Bottom of the lowest band, from local energies, in a body-centred cubic lattice with space group Ia3̄d

A particle in the infinite continuum has H = −∇² + V, where

V = 10 C₁
C₁ = cos 3x sin 3y sin 2z + cyclic

Lengths are in units of a/2π and energies of (2πħ/a)²/2m, for a cube of side a. Reciprocal vectors G = (h, j, l) have integer entries with h + j + l even, and |G|² = h² + j² + l². Bound the least energy E₀, which is measured from V's mean. “+ cyclic” adds the two images, under x → y → z → x, of all the terms before it in its sum.

Bounds and percentage ranges are rounded outwards (lower limits down, upper ones up). Percentages come from the printed numbers.

Term by term V ≥ −(10×3) = −30, and subdividing the cell proves V ≥ v = −15.1. To improve on E₀ ≥ −15.1, write H = (∇ + ∇S)†·(∇ + ∇S) + ε, with S real and periodic. Here ε = V + ∇²S − |∇S|² is the local energy of exp(−S). The first term is nonnegative and annihilates exp(−S), so min ε ≤ E₀ ≤ max ε (Barta).

Build S from C₁. Each symmetrized wave C below has −∇²C = tC, so its coefficient in ∇Cᵢ·∇Cⱼ is that in CᵢCⱼ times (tᵢ + tⱼ − t)/2.

wave | t | size at most
C₁ | 22 | 3
C₂ = cos 4x + cos 4y + cos 4z | 16 | 3
C₃ = sin 6x cos y sin z + cyclic | 38 | 3
C₄ = cos 6x cos 4y − cos 6x cos 4z + cyclic | 52 | 6
C₅ = sin 6x cos 5y sin z + sin 6x cos y sin 5z + cyclic | 62 | 6
C₆ = cos(6x + 6y) + cos(6x − 6y) + cyclic | 72 | 6
C₇ = sin 6x cos 5y sin 5z + cyclic | 86 | 3
C₈ = cos 6x cos 6y cos 4z + cyclic | 88 | 3

C₁² = 3/8 − (1/8) C₂ − (1/4) C₃ + (1/8) C₄ + (1/4) C₅ − (1/16) C₆ − (1/4) C₇ + (1/8) C₈, so |∇C₁|² = 33/4 − (7/4) C₂ − (3/4) C₃ − (1/2) C₄ − (9/4) C₅ + (7/8) C₆ + (21/4) C₇ − (11/4) C₈

For S = s₁C₁, ε has mean −8.25 s₁², and its terms include C₁ times 10 − 22 s₁.

The coefficient 5/11 would make ∇²S cancel V. Tuned for a term-by-term estimate, S = 0.45 C₁ gives
ε = −1.670625 + 0.1 C₁ + 0.354375 C₂ + 0.151875 C₃ + 0.10125 C₄ + 0.455625 C₅ − 0.1771875 C₆ − 1.063125 C₇ + 0.556875 C₈.
The waves add up to at most 11.084 in size, so E₀ ≥ −12.76.

Tuned for the true minimum, S = 0.38 C₁ gives
ε = −1.1913 + 1.64 C₁ + 0.2527 C₂ + 0.1083 C₃ + 0.0722 C₄ + 0.3249 C₅ − 0.12635 C₆ − 0.7581 C₇ + 0.3971 C₈.
Subdivision proves −4.12 ≤ ε ≤ 2.3 everywhere.

Since min ε is concave in S, it can be maximized numerically, and then proved by subdivision. The listed waves join S in order of their terms' sizes in the last ε above. The shortfall is measured from the upper end of −1.656 ≤ E₀ ≤ −1.655, which Ritz's method and a Schur complement give in 520 fully symmetric functions (the ground state is positive, so it has that symmetry).

waves in S | rounded coefficient of C₁ | E₀ ≥ | relative shortfall | time
C₁ | 0.38 | −4.12 | 149% | 2.2 s
+ C₅, C₇ | 0.38 | −3.71 | 124% | 0.7 s
+ C₂, C₆, C₈ | 0.44 | −2.31 | 40% | 0.9 s
+ C₃, C₄ | 0.43 | −2.22 | 34% | 1.0 s

Second-order perturbation theory gives −10²×(3/8)/22 ≈ −1.7045, which is provably too low, by 2.9% to 3.0% of |E₀|.

Scale V by λ, and compare the first row's bound and relative shortfall with those of the Schur complement on the 7 functions of least t, which lowers λV among the rest to a floor proved afresh for each λ. Barta's bounds use the unrounded coefficients.

λ | E₀ at most | floor of λV | rounded coefficient in S | Barta | Schur
0.25 | −0.106325 | −3.76 | 0.11 | −0.296 (178%) | −0.106340 (0.014%)
1 | −1.655 | −15.1 | 0.38 | −4.12 (149%) | −1.672 (1.0%)
4 | −22.2 | −60.1 | 0.90 | −32.9 (48%) | −43.0 (94%)
16 | −158 | −241 | 1.8 | −181 (15%) | −253 (60%)

Barta's bound is the higher only at λ = 4 and 16.